A ladder of bounds on the lowest ¹Σ⁺, ³Σ⁺ and ³Π levels of He₃H⁵⁺ (line, R = 2.5 bohr)

Two electrons move in the continuum around fixed nuclei: He(1), He(2), H and He(3) lie on a line in that order, with spacing R, where R = 2.5. In atomic units Ĥ = h₁ + h₂ + 1/r₁₂, with h = −∇²/2 − 2/r_He(1) − 2/r_He(2) − 1/r_H − 2/r_He(3). Energies omit the nuclear repulsion, 2·2/2.5 + 4/2.5 + 2/5 + 4/5 + 4/7.5 ≈ 4.933. The point group is C∞v, of whose rotations about the z axis only multiples of 45° are used to sort the states. In each of the sectors ¹Σ⁺ (totally symmetric), ³Σ⁺ and ³Π (transforming like x), the levels are E₀ ≤ E₁ ≤ …, with each multiplet counted once. Enclose E₀.

Bounds are rounded outwards (lower ones and ρ down, upper ones up). Percentage gaps come from the printed numbers.

The simplest bound unites the centres. With the hydrogen-like g_A = −∇²/2 − 7/r_A, h = (2/7)g_He(1) + (2/7)g_He(2) + (1/7)g_H + (2/7)g_He(3), so dropping the repulsion and filling each g's shells gives at least −49 for singlets (1s²) and −30.625 for triplets (1s 2s). The states of h below −1.21 are counted by the eigenvalues above 1 of its Birman–Schwinger kernel. Expanding that in 1540 Sturmians, with a bound on the rest, shows that eigenvalue number 20 is at most 0.979, so there are only 19: 9×σ + 4×π + δ. Gaussian orbitals |i⟩ approximate those, and π + 2×σ more allow for correlation. Bounds on their residuals prove h ≥ Σ eᵢ|i⟩⟨i| − 1.21(1 − P), where P projects on all 23. These are the main ones used below, with their radius about the centre of charge, their mean inverse distance from each kind of centre (which shows where they sit) and their e:

orbital | √⟨r²⟩ | ⟨1/r_He(1)⟩ | ⟨1/r_He(2)⟩ | ⟨1/r_H⟩ | ⟨1/r_He(3)⟩ | e
1σ | 1.59 | 0.48 | 1.90 | 0.39 | 0.20 | −3.621
2σ | 3.49 | 1.91 | 0.54 | 0.22 | 0.14 | −3.259
3σ | 3.92 | 0.14 | 0.21 | 0.43 | 1.96 | −3.086
4σ | 1.97 | 0.23 | 0.47 | 1.14 | 0.43 | −2.399
1π | 2.5 | 0.39 | 0.60 | 0.35 | 0.19 | −1.924
2π | 3.3 | 0.31 | 0.33 | 0.42 | 0.33 | −1.646
3π | 3.8 | 0.36 | 0.34 | 0.32 | 0.35 | −1.480

¹Σ⁺ has 11·12/2 (σ⊗σ) + 5·6/2 (π⊗π) + 1·2/2 (δ⊗δ) = 82 configurations. ³Σ⁺ has 11·10/2 (σ⊗σ) + 5·4/2 (π⊗π) = 65 configurations. ³Π has 11·5 (σ⊗π) + 5·1 (π⊗δ) = 60 configurations. Without repulsion a configuration has its bare energy, the sum of its e. A state with an electron outside P is only known to lie above −3.621 − 1.21 = −4.831, a ceiling on every bound from these orbitals. Bazley's projection restores part of the repulsion: by Cauchy–Schwarz, 1/r₁₂ is at least the operator that is (Q r₁₂ Q)⁻¹ on a set Q of configurations and 0 elsewhere, so that replacement lowers every level.

Alone in Q, a configuration is lifted by 1/⟨r₁₂⟩, which is less than its true ⟨1/r₁₂⟩, while the others stay at their bare energies. The lowest few are:

sector | configuration | bare | ⟨r₁₂⟩ | bare + 1/⟨r₁₂⟩ | ⟨1/r₁₂⟩
¹Σ⁺ | (1σ)² | −3.621 − 3.621 = −7.242 | 1.244 | −6.44 | 1.15
¹Σ⁺ | 1σ 2σ | −3.621 − 3.259 = −6.880 | 2.236 | −6.43 | 0.621
¹Σ⁺ | 1σ 3σ | −3.621 − 3.086 = −6.707 | 5.141 | −6.51 | 0.202
¹Σ⁺ | (2σ)² | −3.259 − 3.259 = −6.518 | 1.313 | −5.76 | 1.15
³Σ⁺ | 1σ 2σ | −3.621 − 3.259 = −6.880 | 2.611 | −6.50 | 0.414
³Σ⁺ | 1σ 3σ | −3.621 − 3.086 = −6.707 | 5.142 | −6.51 | 0.201
³Σ⁺ | 2σ 3σ | −3.259 − 3.086 = −6.345 | 7.193 | −6.21 | 0.143
³Σ⁺ | 1σ 4σ | −3.621 − 2.399 = −6.020 | 2.889 | −5.67 | 0.401
³Π | 1σ 1π | −3.621 − 1.924 = −5.545 | 2.307 | −5.11 | 0.515
³Π | 1σ 2π | −3.621 − 1.646 = −5.267 | 3.588 | −4.99 | 0.326
³Π | 2σ 1π | −3.259 − 1.924 = −5.183 | 3.000 | −4.85 | 0.393
³Π | 1σ 3π | −3.621 − 1.480 = −5.101 | 3.844 | −4.84 | 0.327

With Q made of all configurations of the lowest orbitals (32 s in all), each sector's first two levels are bounded as follows:

orbitals | size of Q in ¹Σ⁺ | E₀ ≥ | E₁ ≥ | size of Q in ³Σ⁺ | E₀ ≥ | E₁ ≥ | size of Q in ³Π | E₀ ≥ | E₁ ≥
1 | 1 | −6.880 | −6.707 | 0 | −6.880 | −6.707 | 0 | −5.545 | −5.267
2 | 3 | −6.707 | −6.555 | 1 | −6.707 | −6.498 | 0 | −5.545 | −5.267
3 | 6 | −6.555 | −6.512 | 3 | −6.512 | −6.497 | 0 | −5.545 | −5.267
4 | 10 | −6.553 | −6.510 | 6 | −6.511 | −6.495 | 0 | −5.545 | −5.267
7 | 16 | −6.548 | −6.510 | 10 | −6.510 | −6.488 | 5 | −5.267 | −5.112
12 | 27 | −6.544 | −6.510 | 18 | −6.510 | −6.487 | 18 | −5.108 | −4.986
19 | 56 | −6.541 | −6.509 | 42 | −6.510 | −6.483 | 40 | −5.104 | −4.982
21 | 61 | −6.539 | −6.509 | 46 | −6.510 | −6.483 | 50 | −5.097 | −4.981
23 | 82 | −6.536 | −6.509 | 65 | −6.509 | −6.481 | 60 | −5.096 | −4.981

For a normalized ψ of K symmetrized correlated Gaussians, λ = ⟨Ĥ⟩ is an upper bound and r = (Ĥ − λ)ψ is the residual. If λ < ρ ≤ E₁, then (Ĥ − E₀)(Ĥ − ρ) ≥ 0, which gives Temple's E₀ ≥ λ − ‖r‖²/(ρ − λ). Even with half its kinetic energy, h is certified to stay above −7.5. So with T the electrons' kinetic energy and any s > 0, Ĥ + c ≥ (T + s)/2 for c = 15 + s/2. Dividing the product by Ĥ + c discounts the residual's short wavelengths, and gives the weighted bound E₀ ≥ λ − μ(ρ + c)/(ρ − λ) for a certified μ ≥ 2⟨r|(T + s)⁻¹|r⟩. Both norms are rounded up far enough to cover the rounding of λ.

¹Σ⁺ has ρ = −6.509, s = 5 and c = 17.5:

K | λ | ‖r‖² | μ | Temple's bound | weighted bound | seconds
4 | −6.398 | 7.93 | 0.159 | no bound | no bound | 0.2
8 | −6.480 | 5.36 | 0.0516 | no bound | no bound | 0.4
16 | −6.505 | 3.09 | 0.0137 | no bound | no bound | 0.8
32 | −6.512 | 1.65 | 0.00277 | −556.6 | −16.661 | 1.7
64 | −6.513 | 0.770 | 0.000416 | −199.1 | −7.657 | 4.6
128 | −6.514 | 0.524 | 0.000185 | −111.4 | −6.921 | 12
256 | −6.5146 | 0.228 | 1.64×10⁻⁵ | −47.3 | −6.5468 | 42

In the last row ρ − λ = 0.0056, so the weighted bound subtracts 1.64×10⁻⁵·10.991/0.0056 ≤ 0.0322.

In ³Σ⁺, Lehmann's matrix form of both bounds treats two Ritz functions together, which only needs ρ ≤ E₂. Bazley's bound on that level is −6.202. With ρ = −6.202, s = 5 and c = 17.5, the bounds on E₀ are:

K | λ₀ | λ₁ | unweighted bound | weighted bound | seconds
16 | −6.471 | −6.444 | −29.0 | −8.071 | 0.4
32 | −6.495 | −6.461 | −19.6 | −6.973 | 0.9
64 | −6.5005 | −6.467 | −12.37 | −6.5875 | 3.1
128 | −6.5016 | −6.4677 | −8.79 | −6.5107 | 12
256 | −6.5016 | −6.46786 | −7.442 | −6.5028 | 40

³Π has ρ = −4.981, s = 5 and c = 17.5 (its Gaussians also reach ³Φ, which Bazley's bound puts above −4.831):

K | λ | ‖r‖² | μ | Temple's bound | weighted bound | seconds
4 | −4.988 | 3.07 | 0.0509 | −443.6 | −96.020 | 0.3
8 | −5.036 | 3.07 | 0.0468 | −60.9 | −15.689 | 0.8
16 | −5.065 | 2.21 | 0.0206 | −31.4 | −8.136 | 1.5
32 | −5.078 | 1.35 | 0.00671 | −19.0 | −5.945 | 3.2
64 | −5.082 | 0.751 | 0.00161 | −12.52 | −5.282 | 6.6
128 | −5.0827 | 0.391 | 0.000280 | −8.93 | −5.1172 | 19
256 | −5.08289 | 0.135 | 5.96×10⁻⁵ | −6.41 | −5.09022 | 67

In the last row ρ − λ = 0.10189, so the weighted bound subtracts 5.96×10⁻⁵·12.519/0.10189 ≤ 0.00733.

Here are the lower bounds together. In brackets is each one's gap to the best upper bound, relative to the ionization energy (the ion's ground energy, from a separate trial function, less this level's upper bound: −3.618 + 6.514 = 2.896 for ¹Σ⁺, −3.618 + 6.501 = 2.883 for ³Σ⁺, −3.618 + 5.082 = 1.464 for ³Π).

method | ¹Σ⁺ | ³Σ⁺ | ³Π
united centres | −49 (1467%) | −30.625 (837%) | −30.625 (1745%)
bare | −7.242 (25%) | −6.880 (13%) | −5.545 (32%)
Bazley, one configuration | −6.880 (13%) | −6.707 (7.1%) | −5.267 (13%)
Bazley, 23 orbitals | −6.536 (0.74%) | −6.509 (0.26%) | −5.096 (0.90%)
Temple | −47.3 (1408%) | −7.442 (33%) | −6.41 (91%)
weighted | −6.5468 (1.1%) | −6.5028 (0.042%) | −5.09022 (0.50%)
E₀ ∈ | [−6.536, −6.5146] | [−6.5028, −6.5016] | [−5.09022, −5.08289]

³Σ⁺ − ¹Σ⁺ is in [0.0118, 0.0344], and the first row whose bound on ³Σ⁺ proves that order is "Bazley, 23 orbitals". ³Π − ¹Σ⁺ is in [1.42438, 1.45311], and the first row whose bound on ³Π proves that order is "bare". Adding at least 4.933 for the centres puts ¹Σ⁺ above −1.603, at least 2.397 above separated ground-state He⁺ + He⁺ + He²⁺ + H⁺ (−2 − 2 = −4). Adding at least 4.933 for the centres puts ³Σ⁺ above −1.570, at least 2.430 above separated ground-state He⁺ + He⁺ + He²⁺ + H⁺. The lowest triplet is ³Σ⁺, as the same methods give ³Π ≥ −5.09022 and at least −4.831 in every other sector. The last trial functions have these means, which are not bounds (Σ runs over the electrons, and equivalent centres are averaged):

state | kinetic energy | r₁₂ | 1/r₁₂ | Σ1/r_He(1) | Σ1/r_He(2) | Σ1/r_H | Σ1/r_He(3)
¹Σ⁺ | 3.721 | 2.67 | 0.445 | 2.172 | 2.426 | 0.634 | 0.425
³Σ⁺ | 3.852 | 5.24 | 0.198 | 0.673 | 2.047 | 0.799 | 2.157
³Π | 2.383 | 3.09 | 0.391 | 0.926 | 2.188 | 0.749 | 0.440